Weighted clusters for the spin-1/2 Heisenberg model on the pendant-spin Union Jack lattice, J = (0.8, 0.4, 1, 0.5)

Spins 1/2 sit on the infinite Union Jack lattice with one extra site hanging from every site. Its 2D cell has four sites (A, B, C, D), and A(1,0) is A shifted by (1,0) cells. Each cell's eight bonds form four symmetry classes:
class 1, J₁ = 0.8: A–A(1,0), A–A(0,1) (making a connected net)
class 2, J₂ = 0.4: A–B, A–B(1,0), A–B(0,−1), A–B(1,−1) (making a connected net)
class 3, J₃ = 1: A–C (to the pendant sites, making dimers)
class 4, J₄ = 0.5: B–D (to the pendant sites, making dimers)
H = Σ J Sᵢ·Sⱼ counts each bond once, with ħ = 1. Bound the ground-state energy per site, e.

Bounds are rounded outwards (lower ones down, upper ones up). Unless stated otherwise, gaps and percentages come from the printed numbers.

Let c₁, c₂, c₃, c₄ be the means of ⟨S·S⟩ over each class. Then e = 0.4 c₁ + 0.4 c₂ + 0.25 c₃ + 0.125 c₄. Adding angular momenta shows c₁ + c₂ + c₃ ≥ −5/4 on a three-arm star (A, B, C, A(1,0)), 2c₁ + c₃ ≥ −5/4 on a three-arm star (A, C, A(1,0), A(−1,0)), 2c₂ + c₄ ≥ −5/4 on a three-arm star (B, A, D, A(−1,0)) and 2c₁ + c₂ + c₃ ≥ −3/2 on a four-arm star (A, B, C, A(1,0), A(−1,0)). Multiplying by 0.1, 0.1, 0.125 and 0.05 and summing gives e ≥ −0.4813.

Any state bounds e from above. These repeat a unit along the given cell vectors, perhaps with commuting or disjoint gates on top, so that interval arithmetic can evaluate them on the infinite lattice.
optimized unit | repeated by | e ≤
eight unentangled spins | (1,1) (1,−1) | −0.2062
eight spins with 16 commuting gates exp(−iθSᶻSᶻ), one a bond, in local axes | (1,1) (1,−1) | −0.3118
one 16-site cluster | (2,0) (0,2) | −0.3118
one 16-site cluster joined by one 4-site gate | (2,0) (0,2) | −0.3193

For Anderson's cluster bound, spread one cell's total couplings, 1.6 for c₁, 1.6 for c₂, 1 for c₃ and 0.5 for c₄, over the matching terms in a cluster, to make an operator W. Averaged over its symmetry copies, ⟨W⟩ = 4e in the ground state, so e ≥ λ/4 for its lowest eigenvalue λ. The weights can be tuned, and other terms added with weights that cancel over equivalent places, since neither changes that average. These are five of 26 clusters tried with tuned weights, each the best trade-off of bound and simplicity in its size range, except III, picked as a weaker contrast:
I, a class-2 bond with six of its ten neighbours: A, B, C, D, A(−1,0), A(0,1), B(1,0), B(0,−1)
II, a class-2 bond with eight of its ten neighbours: A, B, C, D, A(−1,0), A(0,1), B(1,0), B(0,−1), A(1,0), A(0,−1)
III, B with its five neighbours and four further sites: B, D, A, A(−1,0), A(0,1), A(−1,1), C, C(−1,0), C(0,1), C(−1,1)
IV, a class-2 bond with its ten neighbours and one further site: A, B, C, D, A(−1,1), A(−1,0), A(0,1), B(1,−1), B(1,0), B(0,−1), A(1,0), A(0,−1), D(1,−1)
V, a class-2 bond with its ten neighbours and two further sites: A, B, C, D, A(−1,1), A(−1,0), A(0,1), B(1,−1), B(1,0), B(0,−1), A(1,0), A(0,−1), A(1,−1), D(1,−1)

The table has certified lower bounds on e, with the number of free weights in brackets. The gap is from a row's best bound to the best trial state's energy, relative to that energy's magnitude, 0.3193.
cluster | sites | bonds by class | equal weights | tuned weights | added pair terms | added four-site terms | gap | seconds
I | 8 | 2+7+1+1 | −0.4113 | −0.3756 (3) | −0.3756 (5) | −0.3731 (16) | 17% | 0.3
II | 10 | 4+9+1+1 | −0.4100 | −0.3528 (5) | −0.3515 (12) | −0.3503 (120) | 9.7% | 4
III | 10 | 4+4+4+1 | −0.3689 | none free | none free | none free | 16% | <0.1
IV | 13 | 6+13+1+2 | −0.4238 | −0.3492 (10) | −0.3452 (30) | not run | 8.1% | 3
V | 14 | 8+14+1+2 | −0.4365 | −0.3491 (5) | −0.3448 (13) | not run | 8.0% | 2
On V, tuned weights close 75% of the gap from −0.4365 and added pair terms 3.7%.

Number the sites of IV from 1 to 13. Each row's terms share its weight evenly.
for | terms | equal weight | mean in a ground state of that W | tuned weight
c₁ | 1–6, 1–7 | 8/15 | −0.133 | 0.8
c₁ | 1–11, 1–12 | 8/15 | −0.111 | 0.792
c₁ | 5–6, 5–7 | 8/15 | −0.478 | 0.008
c₂ | 1–2 | 8/65 | −0.009 | 0.322
c₂ | 1–8 | 8/65 | 0.009 | 0.255
c₂ | 1–9, 1–10 | 16/65 | 0.094 | 0.353
c₂ | 2–5 | 8/65 | 0.037 | 0.065
c₂ | 2–6, 2–7 | 16/65 | −0.089 | 0.265
c₂ | 6–10, 7–9 | 16/65 | −0.311 | 0.093
c₂ | 8–11, 8–12 | 16/65 | −0.165 | 0.151
c₂ | 9–11, 10–12 | 16/65 | −0.585 | 0.096
c₃ | 1–3 | 1 | −0.700 | 1
c₄ | 2–4 | 0.25 | −0.726 | 0.385
c₄ | 8–13 | 0.25 | −0.692 | 0.115
Equal weights let c₂ be −0.585 on 9–11 but 0.094 on the equivalent 1–9. Tuning gives these two terms the weights 0.048 and 0.18, and both means become −0.053 in a mixture of the tuned W's lowest states. For total Sᶻ = 1/2, 3/2, 5/2, 7/2, 9/2, W's lowest levels are −1.3970, −1.3970, −1.3965, −1.3946, −1.2816, and no other sector goes below the least of them. With these rounded weights, interval Cholesky factorization proves W ≥ −1.3971, so e ≥ −0.3493. The table's −0.3492 comes from a separate certificate, with the weights tuned to seven decimals.

That optimum still tells apart operators that the lattice makes equivalent. Added terms equalize the sets (a), (b) and (c) in turn, each the best of up to four tried, using eight of the 20 further free weights.
set | added terms | mean just before its turn | weight
(a) | S·S on 1–5 | 0.168 | −0.274
(a) | S·S on 6–7 | 0.234 | 0.095
(a) | S·S on 6–12, 7–11 | 0.239 | 0.061
(a) | S·S on 11–12 | 0.232 | 0.118
(b) | S·S on 2–11, 2–12 | 0.038 | 0.002
(b) | S·S on 5–9, 5–10 | −0.078 | −0.075
(b) | S·S on 6–8, 7–8 | 0.039 | −0.003
(b) | S·S on 6–9, 7–10 | 0.073 | 0.044
(b) | S·S on 9–12, 10–11 | 0.069 | 0.032
(c) | S·S on 2–8 | 0.005 | −0.012
(c) | S·S on 9–10 | 0.218 | 0.012
The 14 earlier weights are now 0.876, 0.796, −0.072, 0.285, 0.267, 0.459, 0.04, 0.226, 0.082, 0.176, 0.065, 1, 0.324, 0.176. With this rounding, W ≥ −1.3822, so e ≥ −0.3456, a gain of 0.0037. With unrounded weights, the three steps bring 46%, 40% and 14% of the gain. The table's −0.3452 comes from a separate certificate, with all 30 free weights tuned to seven decimals.

The best lower bound is the table's entry for V with added pair terms, whose certificate isn't printed. So −0.3448 ≤ e ≤ −0.3193, which is 0.1131 to 0.1386 below the unentangled state's −0.2062. Diagonalizing 20 sites with periods (2,−1) (1,2) gives an uncertified −0.3133, which the upper bound rules out for the infinite lattice.
uncertified mean | optimum of cluster V | best trial state | difference × coefficient in e
c₁ | −0.2455 | −0.2152 | 0.0121
c₂ | −0.0487 | −0.0237 | 0.0100
c₃ | −0.5444 | −0.5248 | 0.0049
c₄ | −0.7274 | −0.7405 | −0.0016
The last column adds up to 0.0254, which differs from cluster V's gap of 0.0255 owing to rounding.

Retuning cluster IV, without added terms, at other values of J₂ gives these bounds, beside its uncertified means:
J₂ | e ≥ | c₁ | c₂ | c₃ | c₄
−0.2 | −0.3415 | −0.26 | 0.02 | −0.57 | −0.75
0 | −0.3394 | −0.26 | 0.00 | −0.57 | −0.75
0.2 | −0.3417 | −0.25 | −0.02 | −0.57 | −0.74
0.6 | −0.3635 | −0.20 | −0.09 | −0.57 | −0.69
0.8 | −0.3880 | −0.12 | −0.16 | −0.56 | −0.60
1.2 | −0.4757 | 0.06 | −0.27 | −0.48 | −0.43
Used as a trial state at another J₂, the original ground state has energy e + (c₂)(J₂ − 0.4), which can't be below that row's bound. Since e ≤ −0.3193, J₂ = 0.8 gives c₂ ≥ (−0.3880 + 0.3193)/0.4 ≥ −0.172 and J₂ = −0.2 gives c₂ ≤ (−0.3415 + 0.3193)/(−0.6) ≤ 0.037.